Choosing moments to bound the energy of a C₁₀H₁₀ hydrocarbon with one triangle in the Pariser–Parr–Pople model

The molecule is C₁₀H₁₀, with the SMILES C=CC=CC(=C)C=C1C=C1. Its 10 carbons, numbered in that order, have one π orbital each, and the 10 bonds are 1–2–3–4–5–6, 7–8–9–10, 5–7 and 8–10. The Hamiltonian is H = −Σ tᵢⱼhᵢⱼ + U Σ nᵢ↑nᵢ↓ + Σ Vᵢⱼ(nᵢ − 1)(nⱼ − 1), where hᵢⱼ = Σσ (c†ᵢσ cⱼσ + h.c.) hops along a bond. The hopping tᵢⱼ is 2.2 eV on 2–3, 4–5, 5–7, 8–9 and 8–10, and 2.6 eV on the other bonds, with U = 11.13 eV. The geometry is idealized as flat, with bonds of 1.4 Å, regular rings, radial bonds from the rings and 120° angles in the chains; 1–2–3–4, 2–3–4–5, 3–4–5–7, 4–5–7–8 and 5–7–8–10 are trans. The last sum has each pair of atoms once. At r Å apart, Vᵢⱼ is the Mataga–Nishimoto form U/(1 + Ur/14.4) rounded to 0.01 eV, which at the shortest distances gives 5.35 eV at 1.40 Å, 3.87 eV at 2.425 Å and 3.60 eV at 2.705 Å.

E₀ is the lowest energy of this finite lattice model with 10 π electrons. Which of 10 families of constraints raise a lower bound on it most?

Bounds are rounded outwards (lower ones down, upper ones up). Unless stated otherwise, gaps and percentages come from the printed numbers.

The Hückel levels are −5.362, −4.418, −3.357, −1.529, −0.652, 1.361, 2.600, 2.766, 3.783 and 4.809 eV, so 10 free electrons close a shell below a gap of 2.013 eV, at a total of −30.64 eV. With the interaction, the best determinant found, which breaks spin symmetry with |n↑ − n↓| up to 0.65, gives E₀ ≤ −15.7994 eV, and a Lanczos vector of spin 0 over 63,504 determinants gives E₀ ≤ −18.4911 eV. Their difference, 2.6917 eV, serves as the correlation energy.

A ground state makes the matrix ⟨A†B⟩ positive semidefinite for A, B in any list of operators, and has ⟨A†(Σnᵢ − 10)⟩ = 0, so the least ⟨H⟩ under these conditions is a lower bound. The first list has 1, cᵢσ, nᵢ, nᵢ↑nᵢ↓, cᵢ↑cᵢ↓, the spins Sᵢ and their adjoints. Averaging over spin rotations leaves 335 unknown moments, and the bound is −29.7501 eV. No state has the optimal moments found. They make atom 2 empty, single and double with probabilities p₀ = 0.000, p₁ = 1.000 and p₂ = 0.000, for which Cauchy–Schwarz limits √(⟨h₁₂⟩² + ⟨h₂₃⟩²) to √(8p₁)(√p₀ + √p₂) = 0.00, yet they have √(1.814² + 0.828²) = 1.99.

At atom 5 the equations of motion are
  [c₅↑, H] = −2.2c₄↑ − 2.6c₆↑ − 2.2c₇↑ + 11.13n₅↓c₅↑ + φc₅↑,
  [n₅↓c₅↑, H] = 11.13n₅↓c₅↑ + φn₅↓c₅↑ − 2.2(n₅↓c₄↑ − S⁻₅c₄↓ + c†₄↓c₅↑c₅↓) − 2.6(n₅↓c₆↑ − S⁻₅c₆↓ + c†₆↓c₅↑c₅↓) − 2.2(n₅↓c₇↑ − S⁻₅c₇↓ + c†₇↓c₅↑c₅↓),
where φ = 5.35(n₄ − 1) + 5.35(n₆ − 1) + 5.35(n₇ − 1) + 3.87(n₃ − 1) + … is the potential of the other atoms.
They suggest some of these 10 candidates, each taken together with adjoints, spin-rotated images and i ↔ j:
- Hubbard operators: nᵢ↓cᵢ↑ on the 10 atoms
- bond hops: c†ᵢσ cⱼσ′ on the 10 bonds
- spin-dressed electrons: Sᶻᵢcⱼ↑ + S⁻ᵢcⱼ↓ on the 10 bonds
- charge-dressed electrons: nᵢcⱼ↑ on the 10 bonds
- pair-dressed holes: c†ⱼ↓cᵢ↑cᵢ↓ on the 10 bonds
- spin-3/2 operators: S⁺ᵢcⱼ↓ on the 10 bonds
- electron triples: cᵢ↑cᵢ↓cⱼ↑ on the 10 bonds
- distant spin dressings: Sᶻᵢcₖ↑ + S⁻ᵢcₖ↓ on the 9 pairs i, k two bonds apart
- distant pair dressings: c†ₖ↓cᵢ↑cᵢ↓ on the 9 pairs i, k two bonds apart
- three-site density matrices: ρ ⪰ 0 on the 10 connected triples

Each round tries every candidate left. The table gives the share of the remaining gap that it closes, and the best is kept. A row ends when its family is kept. We stop after five rounds. Figures for sets whose bounds aren't printed use unrounded values.

candidate | round 1 | round 2 | round 3 | round 4 | round 5
Hubbard operators | 79% | 13% | 17% | 25%
bond hops | 92%
spin-dressed electrons | 0% | 18% | 42%
charge-dressed electrons | 61% | 3% | 0% | 8% | 24%
pair-dressed holes | 53% | 9% | 0.1% | 14% | 17%
spin-3/2 operators | 0% | 2% | 6% | 0.5% | 0.1%
electron triples | 0% | 8% | 5% | 0.3% | 1%
distant spin dressings | 0% | 0.1% | <0.1% | 15% | 21%
distant pair dressings | 1% | 0.3% | 0% | 8% | 10%
three-site density matrices | 81% | 39%

round | added | moments | largest block | seconds for the kept set | E₀ ≥ | gap/correlation energy
1 | bond hops | 757 | 40 | 1.6 | −19.3486 | 32%
2 | three-site density matrices | 1381 | 40 | 5.8 | −19.0160 | 20%
3 | spin-dressed electrons | 1631 | 40 | 7.4 | −18.7975 | 11%
4 | Hubbard operators | 1827 | 40 | 8.7 | −18.7224 | 8.6%
5 | charge-dressed electrons | 2459 | 60 | 17 | −18.6658 | 6.5%

The spin-dressed electrons work together with the bond hops: they raise the bound by under 0.001 eV in round 1, but by 0.156 eV in round 2. Once the bond hops are in, the gain from three-site density matrices falls from 9.137 eV to 0.3326 eV. Leaving one family out of the final set multiplies its gap by 2.8 (bond hops), 1.54 (three-site density matrices), 2.2 (spin-dressed electrons), 1.61 (Hubbard operators) and 1.32 (charge-dressed electrons).

Here are some uncertified moments of the optima found, beside the trial state's. Some spin correlations are left out.

moment | round 1 | round 2 | round 5 | trial state
⟨n₁⟩ | 1.018 | 1.015 | 1.005 | 1.003
⟨n₂⟩ | 1.010 | 1.004 | 1.001 | 0.999
⟨n₃⟩ | 1.014 | 1.016 | 1.008 | 1.005
⟨n₄⟩ | 1.015 | 1.009 | 1.000 | 0.997
⟨n₅⟩ | 0.995 | 1.009 | 1.001 | 0.999
⟨n₆⟩ | 1.039 | 1.038 | 1.027 | 1.026
⟨n₇⟩ | 1.091 | 1.077 | 1.090 | 1.096
⟨n₁↑n₁↓⟩ | 0.130 | 0.134 | 0.128 | 0.129
⟨n₂↑n₂↓⟩ | 0.143 | 0.150 | 0.147 | 0.147
⟨n₃↑n₃↓⟩ | 0.142 | 0.145 | 0.148 | 0.150
⟨n₄↑n₄↓⟩ | 0.142 | 0.138 | 0.144 | 0.145
⟨n₅↑n₅↓⟩ | 0.145 | 0.163 | 0.164 | 0.163
⟨n₆↑n₆↓⟩ | 0.139 | 0.141 | 0.137 | 0.142
⟨n₇↑n₇↓⟩ | 0.187 | 0.182 | 0.201 | 0.206
⟨h₁₂⟩ | 1.568 | 1.592 | 1.615 | 1.647
⟨h₂₃⟩ | 0.799 | 0.758 | 0.704 | 0.651
⟨h₃₄⟩ | 1.472 | 1.499 | 1.535 | 1.570
⟨h₄₅⟩ | 0.806 | 0.773 | 0.695 | 0.628
⟨h₅₆⟩ | 1.461 | 1.486 | 1.502 | 1.557
⟨h₅₇⟩ | 0.827 | 0.771 | 0.690 | 0.638
⟨h₇₈⟩ | 1.447 | 1.500 | 1.549 | 1.569
⟨S₁·S₂⟩ | – | −0.468 | −0.482 | −0.496
⟨S₂·S₃⟩ | – | −0.141 | −0.116 | −0.090
⟨S₃·S₄⟩ | – | −0.450 | −0.440 | −0.446
⟨S₄·S₅⟩ | – | −0.163 | −0.108 | −0.080
⟨S₅·S₆⟩ | – | −0.419 | −0.419 | −0.439
⟨S₅·S₇⟩ | – | −0.152 | −0.099 | −0.077

With the multipliers checked in interval arithmetic, the families kept give −18.6658 ≤ E₀ ≤ −18.4911 eV.